Quantum Max Cut on a graph with 6 vertices and 9 edges

On 6 qubits, hᵢⱼ = (1 − SWAPᵢⱼ)/2 projects on a singlet. Bound the top eigenvalue λ of Σ hᵢⱼ over the 9 edges 1–2, 1–4, 2–3, 2–4, 2–5, 2–6, 3–4, 4–5, 4–6.

Bounds are rounded outwards (lower ones down, upper ones up). Percentages come from the printed bounds, and the share of λ that the cut achieves is rounded down.

Any state's score bounds λ from below. A maximum cut, {1,3,5,6} | {2,4}, misses 2–4, and scores 8/2 as a product state. Singlets on the matching 2–6, 4–5 leave 1/4 on the other edges, and score 2 + 7/4 = 3.75.

From above, a star of d edges has Σh ≤ (d+1)/2, so the positive parts of 2⟨h⟩ − 1 form a fractional matching. Its dual, yᵢ + yⱼ ≥ 1 with y = 1 on {2,4} (0 elsewhere), gives λ ≤ (9 + 2)/2 = 5.5.

Squares of Hermitian operators are nonnegative, and expand by h² = h and {hᵢⱼ, hᵢₖ} = (hᵢⱼ + hᵢₖ − hⱼₖ)/2. Images are under the 48 symmetries generated by (5 6), (3 5), (2 4) and (1 3).
  (5 − 2(h₁₂ + h₂₃ + h₂₅ + h₂₆) − 3h₂₄)² = 25 − 7(h₁₂ + h₂₃ + h₂₅ + h₂₆) − 9h₂₄ − 2(h₁₃ + h₁₅ + h₁₆ + h₃₅ + h₃₆ + h₅₆) − 3(h₁₄ + h₃₄ + h₄₅ + h₄₆), weight 1, 2 images
The weighted sum is ≥ 0, with constant 2×25 = 50. Dropping non-edges, each coefficient of −h should reach 10:
  8 edges like 1–2: 7 + 3 = 10
  2–4: 2×9 = 18
So λ ≤ 50/10 = 5.

An eigenstate of total spin 1 attains this, so λ = 5 exactly, and the stars are 10% off. At level k of a hierarchy, a semidefinite program finds the best sum of squares of degree-k polynomials in Paulis or swaps:
  Pauli level 1 (3 moments): λ ≤ 7.5001, 50% off
  swap level 1 (7 moments): λ ≤ 5.00001, <0.001% off

Total spin 3 scores 0. For each lower total spin S, the top eigenvalue, and its bound from swap level 1 with ⟨hS²⟩ = S(S+1)⟨h⟩ imposed:
  S = 2, irrep [5,1], dimension 6 − 1 = 5: 3; bound 3.001
  S = 1, irrep [4,2], dimension 15 − 6 = 9: 5; bound 5.001
  S = 0, irrep [3,3], dimension 20 − 15 = 5: 4; bound 4.001
Only S = 1 has a bound reaching λ.

By the printed squares alone, the cut achieves 4/5 ≥ 80.0% of λ.